Four charged spinless bosons on a sphere around a monopole

Four charged spinless bosons move on a continuous sphere of radius R = 1.5 bohr, pierced evenly by three flux quanta (all Landau levels, no Zeeman term). In units of R and ħ²/mR², and with kinetic momenta π, H = Σ½πᵢ² + ΣV over six pairs, with V = 1.5/r along the chord r. E is the lowest level with L = 3.

Bounds are rounded outwards (lower ones down, upper ones up). Gaps come from the printed numbers.

Shells l = 3/2, 5/2, 7/2, 9/2, … have energies 0.75, 3.25, 6.75, 11.25, … This symmetry first occurs in the configuration (3/2)⁴, and has 1, 3, 4, 3, 4, 9, 1, … multiplets at kinetic energies 3, 5.5, 8, 9, 10.5, 11.5, 13, … So r ≤ 2 gives E ≥ 3 + 6 × 0.75 = 7.5.

In Legendre polynomials 1/r = ΣPₖ and r = 4/3 − (4/5)P₁ − (4/21)P₂ − (4/45)P₃ − … By exchange symmetry and angular momentum J, that state and the first of some other symmetries have these numbers of pairs.
pair | J | ⟨1/r⟩ = ⟨P₀⟩ + ⟨P₁⟩ + … | ⟨r⟩ | L = 3 | L = 2 | L = 4 | L = 0
(3/2)², symmetric | 1 | 1 − 11/25 + 1/25 + 3/175 = 108/175 | 176/105 | 3 | 18/5 | 11/5 | 21/5
(3/2)², symmetric | 3 | 1 + 9/25 + 1/25 + 1/1225 = 1716/1225 | 2288/2205 | 3 | 12/5 | 19/5 | 9/5
For L = 3, first order is 3 + 1.5 × (1.8514 + 4.2024), so E ≤ 12.081. Bazley's V ≥ Π(ΠV⁻¹Π)⁻¹Π, with Π projecting on this configuration, puts 1/⟨r⟩ for ⟨1/r⟩, giving 3 + 1.5 × (1.7898 + 2.8912) ≈ 10.022, but the untouched levels start at 5.5, so only that much is proved.

Projecting V + c on all products under a kinetic cut leaves the others above cut − 6c. For example 1/(V + 2.8) ≈ 0.245 − 0.0580P₁ − 0.0364P₂ − 0.0250P₃ − … Against Rayleigh–Ritz there, relative to the Coulomb shift 7.82:
cut | multiplets | c | lower | upper | gap | time
8 | 4 | 0 | 8.000 | 11.128 | 40% | 10 ms
10.5 | 11 | 0 | 10.478 | 10.999 | 6.7% | 30 ms
13.5 | 25 | 0.4 | 10.582 | 10.891 | 4.0% | 60 ms
16.5 | 51 | 0.9 | 10.640 | 10.851 | 2.7% | 0.13 s
21.5 | 106 | 1.7 | 10.675 | 10.835 | 2.0% | 0.40 s
28 | 224 | 2.8 | 10.702 | 10.823 | 1.5% | 1.8 s
At the last cut c = 0 would give 10.663. Altogether 10.702 ≤ E ≤ 10.823. In the trial state's main configurations, the projected (and trial) state has weight 0.808 (0.773) in (3/2)⁴, 0.168 (0.193) in (3/2)³(5/2), 0.012 (0.015) in (3/2)²(5/2)², 0.004 (0.006) in (3/2)²(5/2)(7/2) and 0.003 (0.005) in (3/2)³(7/2), and its pairs average P₁ ≈ −0.149 (−0.156), P₂ ≈ −0.047 (−0.055) and P₃ ≈ 0.005 (0.002).

The same method encloses those other symmetries' lowest levels.
symmetry | first in | first order | lowest level | against E
L = 2 | (3/2)⁴ | 3 + 1.5 × (2.2217 + 3.3620) ≈ 11.376 | [10.49, 10.69] | 0.012 to 0.333 below
L = 4 | (3/2)⁴ | 3 + 1.5 × (1.3577 + 5.3231) ≈ 13.021 | [11.31, 11.52] | 0.487 to 0.818 above
L = 0 | (3/2)⁴ | 3 + 1.5 × (2.5920 + 2.5215) ≈ 10.670 | [9.910, 9.999] | 0.703 to 0.913 below